22 free fermions in a polyomino of 14 squares

· A B · ·
C D E F G
H I J K ·
· L M N ·

A to N are unit squares. Spinless fermions fill the lowest 22 levels λₙ of the continuum −∇² in their union, which has hard walls. Bound each level and the total energy. How sharp is Yang's inequality?

Bounds are rounded outwards (lower ones down, upper ones up). Gaps and percentages come from the printed bounds.

With area 14, the Li–Yau bound on the sum is 2π×22²/14 ≥ 217.2. Cutting the region into rectangles, and freeing each side that isn't entirely wall, lowers every level. A rectangle's levels are π² times the sum of (half-waves/length)² along x and y:

piece | size | hard on | levels/π²
AB | 2×1 | left, right, top | (1/2)² + (1/2)² = 1/2; 1 + (1/2)² = 5/4; too high: (1/2)² + (3/2)² = 5/2
CH | 1×2 | left, bottom, top | (1/2)² + (1/2)² = 1/2; (1/2)² + 1 = 5/4; too high: (1/2)² + (3/2)² = 5/2
DEFIJKLMN | 3×3 | bottom | 0 + (1/6)² = 1/36; (1/3)² + (1/6)² = 5/36; 0 + (1/2)² = 1/4; (1/3)² + (1/2)² = 13/36; (2/3)² + (1/6)² = 17/36; 0 + (5/6)² = 25/36; (2/3)² + (1/2)² = 25/36; (1/3)² + (5/6)² = 29/36; 1 + (1/6)² = 37/36; (2/3)² + (5/6)² = 41/36; 1 + (1/2)² = 5/4; 0 + (7/6)² = 49/36; (1/3)² + (7/6)² = 53/36; 1 + (5/6)² = 61/36; (2/3)² + (7/6)² = 65/36; (4/3)² + (1/6)² = 65/36; (4/3)² + (1/2)² = 73/36; too high: 0 + (3/2)² = 9/4
G | 1×1 | right, bottom, top | (1/2)² + 1 = 5/4; too high: (3/2)² + 1 = 13/4

Hard partitions raise every level:

piece | size | levels/π²
AB | 2×1 | (1/2)² + 1 = 5/4; 1 + 1 = 2; too high: (3/2)² + 1 = 13/4
CH | 1×2 | 1 + (1/2)² = 5/4; 1 + 1 = 2; too high: 1 + (3/2)² = 13/4
DEFIJKLMN | 3×3 | (1/3)² + (1/3)² = 2/9; (1/3)² + (2/3)² = 5/9; (2/3)² + (1/3)² = 5/9; (2/3)² + (2/3)² = 8/9; (1/3)² + 1 = 10/9; 1 + (1/3)² = 10/9; (2/3)² + 1 = 13/9; 1 + (2/3)² = 13/9; (1/3)² + (4/3)² = 17/9; (4/3)² + (1/3)² = 17/9; 1 + 1 = 2; (2/3)² + (4/3)² = 20/9; (4/3)² + (2/3)² = 20/9; 1 + (4/3)² = 25/9; (4/3)² + 1 = 25/9; (1/3)² + (5/3)² = 26/9; (5/3)² + (1/3)² = 26/9; too high: (2/3)² + (5/3)² = 29/9
G | 1×1 | 1 + 1 = 2; too high: 1 + 2² = 5

Crouzeix–Raviart levels μₙ on triangles of diameter at most h give 1/λₙ ≤ 1/μₙ + (0.1893h)² (Liu). This proves λ₂₅ ≥ 28.3, which lets the Lehmann–Goerisch method turn 24 piecewise polynomial Ritz functions into lower bounds. Level by level, there are four lower bounds and two upper ones:

n | ≥ cut | ≥ enclosing 5×4 box | ≥ Liu | ≥ Lehmann | ≤ Ritz | ≤ partitioned
1 | 0.27 | 1.01 | 1.63 | 1.63945 | 1.63946 | 2.20
2 | 1.37 | 2.19 | 3.64 | 3.65737 | 3.65739 | 5.49
3 | 2.46 | 2.86 | 4.38 | 4.40773 | 4.40775 | 5.49
4 | 3.56 | 4.04 | 6.33 | 6.35628 | 6.35630 | 8.78
5 | 4.66 | 4.16 | 6.74 | 6.77511 | 6.77513 | 10.97
6 | 4.93 | 5.94 | 8.45 | 8.50867 | 8.50869 | 10.97
7 | 4.93 | 6.02 | 10.32 | 10.40396 | 10.40399 | 12.34
8 | 6.85 | 6.93 | 10.63 | 10.69976 | 10.69978 | 12.34
9 | 6.85 | 7.13 | 10.96 | 11.02397 | 11.02399 | 14.26
10 | 7.95 | 8.78 | 12.50 | 12.58033 | 12.58035 | 14.26
11 | 10.14 | 9.10 | 14.58 | 14.68001 | 14.68003 | 18.65
12 | 11.24 | 10.26 | 14.98 | 15.08652 | 15.08655 | 18.65
13 | 12.33 | 10.48 | 15.20 | 15.29558 | 15.29561 | 19.74
14 | 12.33 | 11.44 | 16.76 | 16.92771 | 16.92775 | 19.74
15 | 12.33 | 11.86 | 17.30 | 17.44019 | 17.44021 | 19.74
16 | 12.33 | 12.33 | 19.60 | 19.73920 | 19.73921 | 19.74
17 | 13.43 | 13.42 | 19.96 | 20.15866 | 20.15876 | 21.94
18 | 14.53 | 14.82 | 20.66 | 20.84090 | 20.84094 | 21.94
19 | 16.72 | 15.42 | 22.68 | 22.92748 | 22.92765 | 27.42
20 | 17.82 | 15.81 | 23.15 | 23.43827 | 23.43849 | 27.42
21 | 17.82 | 16.18 | 23.88 | 24.17774 | 24.17797 | 28.52
22 | 20.01 | 16.67 | 24.70 | 24.95567 | 24.95617 | 28.52

Below, bracketing sums the cut and partitioned columns, and the finer Liu row and the last row sum theirs. The other rows are separate runs. Rows with a polynomial degree use Lehmann–Goerisch and Ritz, on meshes that are plain or graded towards the re-entrant corners. Liu's totals are compared with the last upper bound.

method | size | total ≥ | total ≤ | gap/upper | time
bracketing | 4 and 4 pieces | 214 | 370 | 42% | –
Liu, h = 0.35 | 636 edges | 277.9 | – | 11% | 80 ms
Liu, h = 0.088 | 10608 edges | 309.0 | – | 0.87% | 1.6 s
degree 2 | 189 functions | no bound, as Ritz value 24 is 29.19 | 322.9 | – | 10 ms
degree 3 | 451 functions | 308.0 | 312.4 | 1.4% | 40 ms
degree 3, graded | 859 functions | 310.5 | 312.0 | 0.48% | 70 ms
degree 5, graded | 3631 functions | 311.7205 | 311.7222 | 0.00055% | 0.3 s

In the plane, Yang's second inequality limits each level to three times the mean of those before it. For n = 2 to 22, the Ritz values make that at most 4.92, 7.95, 9.71, 12.1, 13.8, 15.7, 17.9, 19.7, 21.2, 22.9, 24.8, 26.5, 28.0, 29.6, 31.1, 32.9, 34.5, 36.1, 37.8, 39.4, 41.0. It comes closest at n = 2, where Lehmann's bound is 74% of the limit.